Temple's bound by hand for the lowest S level of charges −2, −1, +5 with masses 1, 3, 12

Particles 1, 2 and 3 have charges −2, −1, +5 and masses 1, 3, 12, and move in continuous space. With ħ = 1,
H = p₁²/2 + p₂²/6 + p₃²/24 − 10/r₁ − 5/r₂ + 2/r₁₂,
where r₁ and r₂ are measured from particle 3 and p₃ = −p₁ − p₂.
The S sector has L = 0 and even parity. Its continuum starts at E∞ = −46.15384615…, the 1s energy of the pair (1, 3), whose reduced mass is about 0.9231. Enclose its lowest level E₁ with a single exponential, relative to the binding energy B = E∞ − E₁.

Bounds are rounded outwards (lower ones down, upper ones up). Gaps and the final percentages come from the printed numbers.

Removing the recoil. Particle 3's kinetic energy and a share of particle 1's attraction form a hydrogenic problem, so p₃²/24 − 0.769/r₁ ≥ −12 × 0.769²/2. That leaves an atom with a fixed centre:
H ≥ H′ = p₁²/2 + p₂²/6 − 9.231/r₁ − 5/r₂ + 2/r₁₂ − 3.5481…

The next level. Removing the positive term 2/r₁₂ lowers the first levels to −83.653… (1s1s), −55.528… (1s2s) and −51.699… (2s1s). On 1s1s and 1s2s, r₁₂ has the matrix D ≈ [0.19573, −0.024915; −0.024915, 0.43559], and by Cauchy–Schwarz 1/r₁₂ is at least the operator that is D⁻¹ on them and 0 elsewhere (Bazley's projection). Adding 2D⁻¹ to their energies gives [−73.360, 0.589; 0.589, −50.903], with eigenvalues −73.38 and −50.89. 2s1s and the higher states stay put, so, rounding down, E₂ ≥ −51.7. With no level in between, (H − E₁)(H + 51.7) ≥ 0, which is Temple's E₁ ≥ ⟨H⟩ − σ²/(−51.7 − ⟨H⟩) for a state with ⟨H⟩ < −51.7 and variance σ².

An uncorrelated function. Take φ = exp(−9r₁ − 11.5r₂), with θᵢ the angle at particle i:
Hφ/φ = −6857/96 − 0.25/r₁ − 5/(24r₂) + 2/r₁₂ − 8.625 cos θ₃.
Here ⟨1/r₁⟩ = 9, ⟨1/r₂⟩ = 11.5, ⟨1/r₁₂⟩ ≈ 6.292 and ⟨cos θ₃⟩ = 0, so ⟨H⟩ ≈ −71.427 − 2.250 − 2.396 + 12.584 = −63.489, which rounds up to −63.48. Also ⟨1/r₁₂²⟩ ≈ 67.77, ⟨1/r₁²⟩ = 162, ⟨1/(r₁r₁₂)⟩ = 119232/1681, ⟨1/r₂²⟩ = 264.5, ⟨1/(r₂r₁₂)⟩ = 280899/3362, ⟨cos² θ₃⟩ = 1/3 and ⟨cos θ₃/r₁₂⟩ = 85698/68921. The covariances of 1/r₁, 1/r₂, 1/r₁₂ and cos θ₃ are
[81.00, 0, 14.30, 0; 0, 132.3, 11.19, 0; 14.30, 11.19, 28.18, 1.243; 0, 0, 1.243, 0.3333].
Weighted by the coefficients in Hφ/φ, the diagonal gives 5.1 + 5.7 + 112.7 + 24.8 and the cross terms −66.5, so σ² ≈ 81.8. Subtracting 81.8/11.78 gives −70.43 ≤ E₁ ≤ −63.48.

A correlated function. Take φ = exp(−9r₁ − 11.5r₂ + 0.6r₁₂):
Hφ/φ ≈ −71.667 − 0.25/r₁ − 5/(24r₂) + 1.2/r₁₂ + 5.4 cos θ₁ + 2.3 cos θ₂ − 8.625 cos θ₃.
Here ⟨1/r₁⟩ ≈ 8.570, ⟨1/r₂⟩ ≈ 11.16, ⟨1/r₁₂⟩ ≈ 5.850, ⟨cos θ₁⟩ ≈ 0.7166, ⟨cos θ₂⟩ ≈ 0.5608 and ⟨cos θ₃⟩ ≈ −0.03739, so ⟨H⟩ ≈ −71.667 − 2.143 − 2.325 + 7.020 + 3.870 + 1.290 + 0.322 = −63.633, which rounds up to −63.63. The covariances of 1/r₁, 1/r₂, 1/r₁₂, cos θ₁, cos θ₂ and cos θ₃ are
[75.00, −0.6881, 13.19, −1.292, 1.147, 0.06741; −0.6881, 126.6, 10.32, 1.147, −1.612, 0.1075; 13.19, 10.32, 23.84, −0.5764, −0.4511, 1.147; −1.292, 1.147, −0.5764, 0.1485, −0.05012, −0.1123; 1.147, −1.612, −0.4511, −0.05012, 0.2237, −0.1791; 0.06741, 0.1075, 1.147, −0.1123, −0.1791, 0.3301].
Weighted by the coefficients in Hφ/φ, the diagonal gives 4.7 + 5.5 + 34.3 + 4.3 + 1.2 + 24.6 and the cross terms −28.7, so σ² ≈ 45.9. Subtracting 45.9/11.93 gives −67.48 ≤ E₁ ≤ −63.63.

For scale, a separate calculation with 91 Hylleraas terms gives −63.94194 ≤ E₁ ≤ −63.94173, whose upper end gives B ≈ 17.8. These are several choices of exp(−αr₁ − βr₂ + γr₁₂), some tuned on a coarse grid:
choice | α, β, γ | E₁ ≤ | σ² | E₁ ≥ | gap/B
hydrogenic | 9.2307…, 12, 0 | −63.15 | 101.5 | −72.02 | 0.50
tuned for ⟨H⟩ at γ = 0 | 8.5, 11, 0 | −63.708 | 93.7 | −71.52 | 0.44
tuned for Temple at γ = 0 | 9, 11.5, 0 | −63.48 | 81.8 | −70.43 | 0.39
tuned for ⟨H⟩ | 8.5, 11, 0.15 | −63.72 | 82.6 | −70.60 | 0.39
tuned for Temple | 9, 11.5, 0.6 | −63.63 | 45.9 | −67.48 | 0.22
exact cusps | 9.2307…, 12, 1.5 | −62.988 | 99.6 | −71.82 | 0.50

One more term, ψ = (1 + t f) exp(−9r₁ − 11.5r₂ + 0.6r₁₂), with t chosen for the lower bound:
f | t | E₁ ≤ | σ² | E₁ ≥ | gap/B
r₁₂² | −0.87 | −63.59 | 39.4 | −66.91 | 0.19
r₁r₂ cos θ₃ | 3.4 | −63.8297 | 26.33 | −66.01 | 0.12
(r₁ − r₂)² | 0.96 | −63.68 | 37.2 | −66.79 | 0.17
r₁r₂ | −0.93 | −63.604 | 43.43 | −67.26 | 0.21
r₂² | 3.3 | −63.62 | 43.2 | −67.25 | 0.20
The table leaves out f = r₁₂, r₁, r₂ and (r₁₂ − r₂), each of which removes under 3% of the lower bound's error. For f = r₁r₂ cos θ₃, in Lehmann's form, E₁ ≥ −51.7 + ‖(H + 51.7)ψ‖²/⟨ψ|H + 51.7|ψ⟩ ≈ −51.7 − (188.3 − 8.932t + 1.276t²)/(11.93 + 0.1028t − 0.01808t²), which at t = 3.4 is at least −66.01.

Measured from −63.94173, that function's upper bound is 0.63% of B higher and its lower bound 12% lower, against 110% without repulsion. Bazley's small matrix itself gives E₁ ≥ −73.4, which is 53% lower.